Inner projections for two electrons in a one-dimensional trap

Two electrons in ℝ have H = ½(p₁² + p₂² + r₁² + r₂²) + V in oscillator units, with V = 3/r at distance r. In effective atomic units that is ω = 1/9. E is the third level with odd relative parity (a triplet) and an unexcited centre of mass.

Bounds are rounded outwards (lower ones down, upper ones up). Gaps come from the printed numbers.

Write the state as f(r) times the free r exp(−r²/4). On f, H = 2 + K + V, and means ⟨…⟩ have the weight r² exp(−r²/2). Here Krᵏ = k rᵏ − k(k + 1) rᵏ⁻², so Kr = −2/r + r, Kr² = −6 + 2r², Kr³ = −12r + 3r³ and Kr⁴ = −20r² + 4r⁴. Its levels are 0, 2, 4, 6, 8, … ⟨Krᵏ⟩ = 0 and ⟨r⟩ = μ = 2√(2/π) ≈ 1.595769 give ⟨r⁻¹⟩ = (1/2)μ, ⟨r²⟩ = 3, ⟨r³⟩ = 4μ, ⟨r⁴⟩ = 15, ⟨r⁵⟩ = 24μ, ⟨r⁶⟩ = 105, ⟨r⁷⟩ = 192μ, ⟨r⁸⟩ = 945 and ⟨r⁹⟩ = 1920μ.

Schwarz's inequality gives V ≥ |g⟩⟨g|/⟨g²/V⟩ for any g. Choosing g = (K − ε)f makes this weaker repulsion solvable: it lifts as many of K's levels above ε as the quadratic form G = ⟨fg⟩ + ⟨g²/V⟩ has negative directions. Try f = 1 − (2/3)r² + (1/15)r⁴, with Kf = 4 − (8/3)r² + (4/15)r⁴ and 1/V = r/3:
⟨f²⟩ = ⟨1 − (4/3)r² + (26/45)r⁴ − (4/45)r⁶ + (1/225)r⁸⟩ = 1 − 4 + 26/3 − 28/3 + 21/5 = 8/15
⟨rf²⟩ = ⟨r − (4/3)r³ + (26/45)r⁵ − (4/45)r⁷ + (1/225)r⁹⟩ = μ − (16/3)μ + (208/15)μ − (256/15)μ + (128/15)μ = μ.
So G ≈ 0.53192(ε − 4)² − 0.53333(ε − 4), negative from 4.000 to 5.003. Hence E − 2 ≥ 5.002.

At ε = 5.584, one of three levels must be lifted:
f = 1 + 0.16158r + 0.8015r² − 1.2177r³ + 0.28772r⁴
g ≈ −0.32316/r − 10.393 + 13.8717r − 8.62698r² + 3.14654r³ − 0.455748r⁴ (used unrounded)
⟨fg⟩ ≈ −2.283318
⟨g²/V⟩ ≈ 2.283215.
G ≈ −0.000103 < 0, so E − 2 ≥ 5.584. Bazley's projection on 3, 4, 8, 16 and 32 of K's eigenfunctions gives 5.427, 5.531, 5.587, 5.603 and 5.6102.

Building f from the first n of 1, r, r², …, with Rayleigh–Ritz in the same, encloses E − 2. Gaps are relative to V's shift of this level, about 1.62.
n | lower | upper | gap | time
6 | 5.61497 | 5.61551 | 0.033% | 20 ms
8 | 5.6154114845 | 5.6154114916 | 4.4×10⁻⁷% | 30 ms
So 7.6154114845 ≤ E ≤ 7.6154114916.